Two unequal rooms joined by two doors

The hard box 0 < x < 17, 0 < y < 6 has a thin hard wall at x = 9, open for 1 < y < 2 and 3 < y < 4. Bound the lowest levels of the continuum −∇².

Bounds, including those on the lowest level's shift, are rounded outwards (lower ones down, upper ones up). Gaps, percentages and the shift come from the printed numbers.

Without the wall, the first levels are 325π²/10404 = 0.3083 and 433π²/10404 = 0.4108. With the doors shut, the first is 13π²/324 = 0.3960026. At energy E, the mode sin qy with q = mπ/6 has κ = √(q² − E), and with unit value at the wall and zero at both ends, its slope drops there by D = κ(coth 9κ + coth 8κ).

Weinstein's method lowers the levels by relaxing ψ = 0 on the wall to the single condition ∫gψ dy = 0. Take g = 1 on (0, 0.75), 7 on (0.75, 1), 10 on (2, 2.25), 6 on (2.25, 2.75), 12 on (2.75, 3), 12 on (4, 4.25) and 3 on (4.25, 6), so that G = ∫g sin qy dy = [1 + 6 cos(3q/4) − 7 cos(q) + 10 cos(2q) − 4 cos(9q/4) + 6 cos(11q/4) − 12 cos(3q) + 12 cos(4q) − 9 cos(17q/4) − 3 cos(6q)]/q. At E = 0.392:

m | κ | D | G | G²/D ≤
1 | 0.3432846i | −7.414 | 13.775 | −25.59
2 | 0.8394 | 1.679 | −0.855 | 0.44
3 | 1.4406 | 2.881 | 0.879 | 0.27
4 | 1.9986 | 3.9972 | −4.0630 | 4.13
5 | 2.542 | 5.084 | 2.119 | 0.89
6 | 3.0786 | 6.157 | 6.787 | 7.49
7 | 3.6113 | 7.223 | 2.514 | 0.88
8 | 4.1417 | 8.283 | −5.968 | 4.31
9 | 4.6706 | 9.341 | 0.867 | 0.09
10 | 5.198 | 10.40 | −0.846 | 0.07

The later terms add at most 5.86, for a total of at most −1.16. A negative total means that the constraint removes the one level below E, so λ₁ ≥ 0.392. From above, let ψ solve −∇²ψ = Eψ in each room. Across the doors it is piecewise linear, with 0 at the ends and 2 at 1.5 and 3 at 3.5. Its transform is F = [−4 sin(q) + 8 sin(3q/2) − 4 sin(2q) − 6 sin(3q) + 12 sin(7q/2) − 6 sin(4q)]/q². At E = 0.394:

m | κ | D | F | F²D ≤
1 | 0.3461854i | −14.2378 | 2.14371 | −65.42
2 | 0.8382 | 1.676 | 0.2443 | 0.11
3 | 1.440 | 2.880 | −0.336 | 0.33
4 | 1.998 | 3.996 | 1.1846 | 5.61
5 | 2.5416 | 5.083 | −0.276 | 0.39
6 | 3.07825 | 6.1565 | −2.0264 | 25.29
7 | 3.611 | 7.222 | −0.239 | 0.42
8 | 4.1415 | 8.283 | 0.888 | 6.54
9 | 4.6704 | 9.341 | −0.2174 | 0.45
10 | 5.198 | 10.40 | 0.136 | 0.20

The later terms add at most 22.89, for a total of at most −3.19. This has the sign of ∫|∇ψ|² − Eψ², so λ₁ ≤ 0.394. With several functions of each kind the sums become matrices, whose negative eigenvalues count the levels. The first row below starts afresh, with a constant g on each piece of wall and a single hat function in each door, and later rows subdivide these, most finely near the wall's tips.

functions g, ψ | λ₁ | λ₂ | λ₃ | λ₄ | λ₁'s gap/shift | time
3, 2 | 0.3904 to 0.3939 | 0.4227 to 0.4258 | 0.739 to 0.754 | 0.867 to 0.881 | 113% | 0.2 s
11, 6 | 0.39246 to 0.39337 | 0.4243 to 0.4253 | 0.7473 to 0.7510 | 0.8743 to 0.8780 | 29% | 0.2 s
21, 14 | 0.39278 to 0.39301 | 0.4246 to 0.4249 | 0.7486 to 0.7496 | 0.8755 to 0.8765 | 7.4% | 0.3 s
45, 34 | 0.392884 to 0.392903 | 0.4247 to 0.4248 | 0.7490 to 0.7492 | 0.8759 to 0.8761 | 0.61% | 0.4 s

The shift of λ₁ from the shut room is 0.003099 to 0.003119, and the table divides by the first. That is 3.5% of what removing the wall would give, with 33% of it open.